Handy–Bessis bounds for the well exp(4x) + exp(−x)

A particle on the whole line has H = ½p² + V, with V = exp(4x) + exp(−x) and ħ = m = 1. Bound the lowest level, E₀.

Bounds are rounded outwards (lower ones down, upper ones up). Widths and widening factors come from the printed numbers.

In z = eˣ the potential is z⁴ + z⁻¹, and a prime is d/dx = z d/dz. The lowest state has no node, so μₜ = ∫zᵗψ dx are the moments of a positive measure. For a test function h, (H − E)h = R with
  R = −0.5h″ + (z⁴ + z⁻¹ − E)h.
At E = E₀, ∫Rψ dx = 0. Taking h = zᵗ for any integer t gives
  μₜ₊₄ − [0.5t² + E]μₜ + μₜ₋₁ = 0
With μ₀ = 1, in terms of E, μ₁, μ₋₁, μ₂ and μ₋₂,
  μ₄ = E − μ₋₁
  μ₃ = 0.5μ₋₁ + Eμ₋₁ − μ₋₂
  μ₅ = −1 + 0.5μ₁ + Eμ₁
  μ₋₃ = −μ₂ + 2μ₋₂ + Eμ₋₂

Their Hankel matrix must be positive, also when weighted by z. Where that fails, some h has R > 0, which the integral above forbids at E₀. At E = 2.4,
  h = 1000000z² − 4600000z + 6600000 − 2300000z⁻¹ + 400000z⁻² − 30000z⁻³ + 1000z⁻⁴ + z⁻⁵
  h″ = 4000000z² − 4600000z − 2300000z⁻¹ + 1600000z⁻² − 270000z⁻³ + 16000z⁻⁴ + 25z⁻⁵
  R = 1000000z⁶ − 4600000z⁵ + 6600000z⁴ − 2300000z³ − 4000000z² + 14310000z − 20439000 + 13270001z⁻¹ − 4060000z⁻² + 607000z⁻³ − 40400z⁻⁴ + 985.1z⁻⁵ + z⁻⁶
R is positive for z > 0, with minimum 35000 at z ≈ 0.721. As h > 0 too, the local energy E + R/h exceeds E, and E₀ > 2.4 (Barta).
The table has the best bounds found as more moments are used, each with an exactly checked h. Diagonalization guides the search for E. The interval's width is relative to the first excitation energy, E₁ − E₀ ≈ 2.62.

moments | matrix size | E₀ | width | seconds
z⁻³ to z³ | 4 | ≥ 1.1 | — | 0.03
z⁻⁴ to z⁴ | 5 | ≥ 1.7 | — | 0.04
z⁻⁵ to z⁵ | 6 | [1.7, 20.7] | 7.3 | 0.08
z⁻⁶ to z⁶ | 7 | [2.60, 20.7] | 6.9 | 0.08
z⁻⁷ to z⁷ | 8 | [2.70, 3.7] | 0.38 | 0.08
z⁻⁸ to z⁸ | 9 | [2.74, 3.26] | 0.20 | 0.08
z⁻¹⁰ to z¹⁰ | 11 | [2.91, 3.034] | 0.047 | 0.1
z⁻¹² to z¹² | 13 | [2.988, 3.0048] | 0.0064 | 0.2
z⁻¹⁴ to z¹⁴ | 15 | [2.9976, 3.0009] | 0.0013 | 0.3
z⁻¹⁶ to z¹⁶ | 17 | [2.99959, 3.00011] | 2.0×10⁻⁴ | 0.4

With moments from z⁻¹⁰ to z¹⁰: leaving out the matrix weighted by z widens the interval to [2.57, 4.2], by a factor of 13.